Extinction rate of a population with threshold infection and pair annihilation

Each site of an infinite chain is empty (0) or holds a particle (1). Strings of adjacent sites change as follows:
1 → 0 at rate 1
100 → 110, 001 → 011 and 101 → 111 at rate 1 each
11 → 00 at rate 0.5
Bound the gap α above the empty state: the supremum of the rates at which the mean particle number decays exponentially from every finite start.

Bounds are rounded outwards (lower ones down, upper ones up). The percentage width comes from the printed bounds.

Let [w] count the occurrences of a pattern w, with * for any site, and let a prime denote the expected rate of change. Empty sites can be eliminated, as in [10] = [1] − [11]. Then
[1]′ = [1] − 3[11] − [1*1] + [111]
[11]′ = 2[1] − 4.5[11] − [111]
[1*1]′ = 2[11] − 2[1*1] − 3[111] + 2[1**1] − 2.5[1*11] − 2.5[11*1] + 2[1111]
[111]′ = 2[11] + [1*1] − 7[111] − [1111]

Lower bounds. These equations need not close. It is enough to find a combination F, at least a multiple of the particle number, with F′ ≤ −γF in every finite configuration; then α ≥ γ.
- F = [1] has F′ = [1] − 3[11] − [1*1] + [111]. On the configurations 1, 11, 101, 111, 1001, 1011, 1101, 1111, −F′/F is −1.00, 0.50, −0.50, 1.00, −1.00, 0.33, 0.33, 1.25. In general −F′ + F = 3[11] + [101] ≥ 0, which does not show decay.
- F = 20[1] − 11[11] = 9[1] + 11[01] has F′ = −2[1] − 10.5[11] − 20[1*1] + 31[111]. On the configurations 1, 11, 101, 111, 1001, 1011, 1101, 1111, −F′/F is 0.10, 0.50, 0.60, 0.42, 0.10, 0.74, 0.74, 0.37. In general −F′ − 0.1F = 0.6[11] + 11[011] + 20[101] ≥ 0, so α ≥ 0.1.
- F = 100[1] − 69[11] − 25[1*1] + 33[111] = 39[1] + 28[01] + 25[001] + 8[010] has F′ = −38[1] + 26.5[11] − 17[1*1] + 13[111] − 50[1**1] + 62.5[1*11] + 62.5[11*1] − 83[1111]. On the configurations 1, 11, 101, 111, 1001, 1011, 1101, 1111, −F′/F is 0.38, 0.38, 0.53, 0.38, 0.63, 0.45, 0.45, 0.42. In general −F′ − 0.37F = 0.515[1] + 0.485[010] + 1.25[101] + 0.555[111] + 12.5[0101] + 50[1001] + 12.5[1010] + 8[1111] ≥ 0, so α ≥ 0.37.

Upper bounds. Ending the process once its particles span more than 3 sites only speeds the decay. The shapes 1, 11, 101, 111 then have the generator G = [[−3,2,0,0], [2,−4.5,0,2], [2,0,−5,1], [1,2,1,−6]]. The vector f = (38, 38, 26, 28) has −Gf = (38, 39, 26, 28) ≤ 1.03f, so α ≤ 1.03. Widths 2, 4, 6, 9, 12 with f optimized give 1.62, 0.750, 0.543, 0.456, 0.4333 (the last in 4 s).

An F with F′ ≥ −γF likewise gives α ≤ γ. Linear programs over the patterns up to each length, verified in integers, give:
length | α ≥ | α ≤ | seconds
1 | fails (≈ −1.0) | 2.00 | 0.2
2 | 0.113 | 1.12 | 0.2
3 | 0.381 | 0.709 | 0.2
4 | 0.413 | 0.563 | 0.2
5 | 0.421 | 0.502 | 0.3
6 | 0.4238 | 0.470 | 0.6
8 | 0.4248 | 0.442 | 9.7

So 0.4248 ≤ α ≤ 0.4333, a width of 2.0% of the upper bound. Of the lengths tried, 2 is the first to prove exponential extinction.